Choosing moments to bound the energy of a seven-site cluster with 14 bonds in the Hubbard model

The seven sites have one orbital each, and the 14 bonds are 1–2–…–7, 1–6, 1–7, 2–5, 2–7, 3–5, 3–7, 4–6 and 4–7. The Hamiltonian is H = −t Σ hᵢⱼ + U Σ nᵢ↑nᵢ↓, where hᵢⱼ = Σσ (c†ᵢσ cⱼσ + h.c.) hops along a bond. Here t = 1 and U = 4, so energies are in units of t.

E₀ is the lowest energy of this finite lattice model with seven electrons. Which of 10 families of constraints raise a lower bound on it most cheaply?

Bounds are rounded outwards (lower ones down, upper ones up), and in the table of candidates, shares between 1.5% and 2% are rounded down. Unless stated otherwise, gaps and percentages come from the printed numbers.

The one-electron levels are −4.058, −0.932, −0.618, 0.148, 1.564, 1.618 and 2.279, so seven free electrons leave an open shell, with one in the orbital at 0.148, at a total of −11.07. With the interaction, the best determinant found gives E₀ ≤ −4.457, and a Lanczos vector of spin 1/2 over 1225 determinants gives E₀ ≤ −5.575. Their difference, 1.118, serves as the correlation energy.

A ground state chosen with total Sᶻ = ½ makes the matrix ⟨A†B⟩ positive semidefinite for A, B in any list of operators, and has ⟨A†(Σnᵢ − 7)⟩ = ⟨A†(Sᶻ − ½)⟩ = 0, so the least ⟨H⟩ under these conditions is a lower bound. The first list has 1, cᵢσ, nᵢ, nᵢ↑nᵢ↓, cᵢ↑cᵢ↓, the spins Sᵢ and their adjoints. Averaging over the symmetry (2↔6, 3↔4) leaves 178 unknown moments, and the bound is −10.990. No state has the optimal moments found. They make site 1 empty, single and double with probabilities p₀ = 0.000, p₁ = 1.000 and p₂ = 0.000, for which Cauchy–Schwarz limits √(⟨h₁₂⟩² + ⟨h₁₆⟩² + ⟨h₁₇⟩²) to √(8p₁)(√p₀ + √p₂) = 0.00, yet they have √(0.890² + 0.890² + 1.127²) = 1.69.

At site 1 the equations of motion are
  [c₁↑, H] = −c₂↑ − c₆↑ − c₇↑ + 4n₁↓c₁↑,
  [n₁↓c₁↑, H] = 4n₁↓c₁↑ − (n₁↓c₂↑ − S⁻₁c₂↓ + c†₂↓c₁↑c₁↓) − (n₁↓c₆↑ − S⁻₁c₆↓ + c†₆↓c₁↑c₁↓) − (n₁↓c₇↑ − S⁻₁c₇↓ + c†₇↓c₁↑c₁↓).
They suggest some of these 10 candidates, each taken together with adjoints, spin-rotated images and i ↔ j:
- Hubbard operators: nᵢ↓cᵢ↑ on the 7 sites
- hops: Σσ c†ᵢσ cⱼσ on the 14 bonds
- triplet pairs: cᵢ↑cⱼ↑ on the 14 bonds
- spin-dressed electrons: Sᶻᵢcⱼ↑ + S⁻ᵢcⱼ↓ on the 14 bonds
- pair-dressed holes: c†ⱼ↓cᵢ↑cᵢ↓ on the 14 bonds
- exchange operators: Sᵢ·Sⱼ on the 14 bonds
- spin-dressed Hubbard operators: Sᶻᵢ(nⱼ↓ − ½)cⱼ↑ + S⁻ᵢ(nⱼ↑ − ½)cⱼ↓ on the 14 bonds
- distant spin dressings: Sᶻᵢcₖ↑ + S⁻ᵢcₖ↓ on the 7 pairs i, k two bonds apart
- two-site density matrices: ρ ⪰ 0 on the 14 bonds
- three-site density matrices: ρ ⪰ 0 on the 27 connected triples

Each round tries every candidate left. The table gives the share of the remaining gap that it closes, and in brackets the moments that it adds. Of those that close at least 2% and a third of the round's largest share, the best per added moment is kept. A row ends when its family is kept, and too large means over 3500 moments. Nothing tried in round 6 reaches 2%, so we stop there. Figures for sets whose bounds aren't printed use unrounded values.

candidate | round 1 | round 2 | round 3 | round 4 | round 5 | round 6
Hubbard operators | 79% (74)
hops | 42% (238) | 0% (208) | 9% (198) | 1.9% (121) | 5% (121) | 1.8% (121)
triplet pairs | 3% (193) | 0% (178) | 0% (178) | 0% (178) | 0% (178) | 0% (178)
spin-dressed electrons | 0.1% (564) | 56% (636) | 68% (896)
pair-dressed holes | 33% (467) | 4% (579) | 7% (836) | 15% (1080) | too large | too large
exchange operators | 0% (147) | 0% (147) | 0.1% (142) | 0.4% (73) | 1% (30) | 1% (30)
spin-dressed Hubbard operators | 1% (637) | 15% (636) | 23% (996) | 31% (1152)
distant spin dressings | 0.1% (199) | 26% (245)
two-site density matrices | 35% (46) | 0.1% (0) | 3% (0) | 0.1% (0) | 5% (0)
three-site density matrices | 72% (2369) | 37% (2295) | 32% (2219) | 7% (1756) | too large | too large

round | added | moments | largest block | seconds for the kept set | E₀ ≥ | gap/correlation energy
1 | Hubbard operators | 252 | 14 | 0.1 | −6.706 | 101%
2 | distant spin dressings | 497 | 19 | 0.3 | −6.414 | 75%
3 | spin-dressed electrons | 1393 | 34 | 2.5 | −5.846 | 24%
4 | spin-dressed Hubbard operators | 2545 | 49 | 8.3 | −5.763 | 17%
5 | two-site density matrices | 2545 | 49 | 10 | −5.754 | 16%

The spin-dressed electrons work together with the Hubbard operators: they raise the bound by 0.008 in round 1, but by 0.630 in round 2. Once the Hubbard operators are in, the gain from three-site density matrices falls from 3.887 to 0.414. Leaving one family out of the final set multiplies its gap by 14 (Hubbard operators), 2.1 (distant spin dressings), 3.5 (spin-dressed electrons), 1.52 (spin-dressed Hubbard operators) and 1.05 (two-site density matrices).

Here are some uncertified moments of the optima found, beside the symmetry-averaged trial state's. Spin correlations are left out where the energy needn't fix them yet.

moment | round 1 | round 2 | round 5 | trial state
⟨n₁⟩ | 1.018 | 1.029 | 1.027 | 1.037
⟨n₂⟩ | 1.009 | 1.011 | 1.032 | 1.039
⟨n₃⟩ | 0.997 | 0.995 | 0.996 | 1.000
⟨n₅⟩ | 0.996 | 1.001 | 0.983 | 0.969
⟨n₇⟩ | 0.974 | 0.958 | 0.935 | 0.915
⟨n₁↑n₁↓⟩ | 0.105 | 0.128 | 0.149 | 0.165
⟨n₂↑n₂↓⟩ | 0.105 | 0.110 | 0.155 | 0.172
⟨n₃↑n₃↓⟩ | 0.096 | 0.102 | 0.138 | 0.151
⟨n₅↑n₅↓⟩ | 0.089 | 0.096 | 0.114 | 0.112
⟨n₇↑n₇↓⟩ | 0.089 | 0.085 | 0.112 | 0.111
⟨h₁₂⟩ | 0.798 | 0.786 | 0.816 | 0.854
⟨h₁₇⟩ | 0.818 | 0.920 | 0.871 | 0.852
⟨h₂₃⟩ | 0.795 | 0.870 | 0.897 | 0.924
⟨h₂₅⟩ | 0.601 | 0.491 | 0.527 | 0.500
⟨h₂₇⟩ | 0.537 | 0.554 | 0.548 | 0.568
⟨S₁·S₂⟩ | – | – | −0.143 | −0.134
⟨S₁·S₇⟩ | – | – | −0.173 | −0.144
⟨S₂·S₃⟩ | – | – | −0.180 | −0.163
⟨S₂·S₅⟩ | – | – | −0.040 | −0.017

The mean occupations per one-electron orbital, each rounded on its own, are:

level | round 1 | round 2 | round 5 | trial state
−4.058 | 1.977 | 1.954 | 1.934 | 1.922
−0.932 | 1.726 | 1.809 | 1.795 | 1.827
−0.618 | 1.599 | 1.670 | 1.759 | 1.820
0.148 | 1.107 | 0.909 | 1.027 | 1.003
1.564 | 0.245 | 0.227 | 0.172 | 0.150
1.618 | 0.237 | 0.249 | 0.184 | 0.159
2.279 | 0.108 | 0.182 | 0.129 | 0.119

With the multipliers checked in interval arithmetic, the families kept give −5.754 ≤ E₀ ≤ −5.575. For other values of U, here is the bracket with the first list and Hubbard operators, and the share of it that one more family closes. Families that would need 1800 moments or more in the original model are left out.

U | −8 | −2 | 1 | 2 | 8 | 16
E₀ ≤ | −29.427 | −14.816 | −9.448 | −7.993 | −2.877 | −1.585
E₀ ≥ | −31.077 | −15.207 | −9.560 | −8.388 | −4.712 | −2.847
hops | 0% | 0% | 0% | 0% | 0% | 0%
triplet pairs | 0% | 0% | 0% | 0% | 0% | 0%
spin-dressed electrons | 6% | 20% | 56% | 58% | 57% | 75%
pair-dressed holes | 13% | 24% | 16% | 10% | 3% | 3%
exchange operators | 0% | 0% | 0% | 0% | 0% | 0%
spin-dressed Hubbard operators | 2% | 10% | 15% | 14% | 22% | 55%
distant spin dressings | 8% | 24% | 36% | 34% | 15% | 10%
two-site density matrices | 0.2% | 0.2% | 0% | 0% | 1% | 5%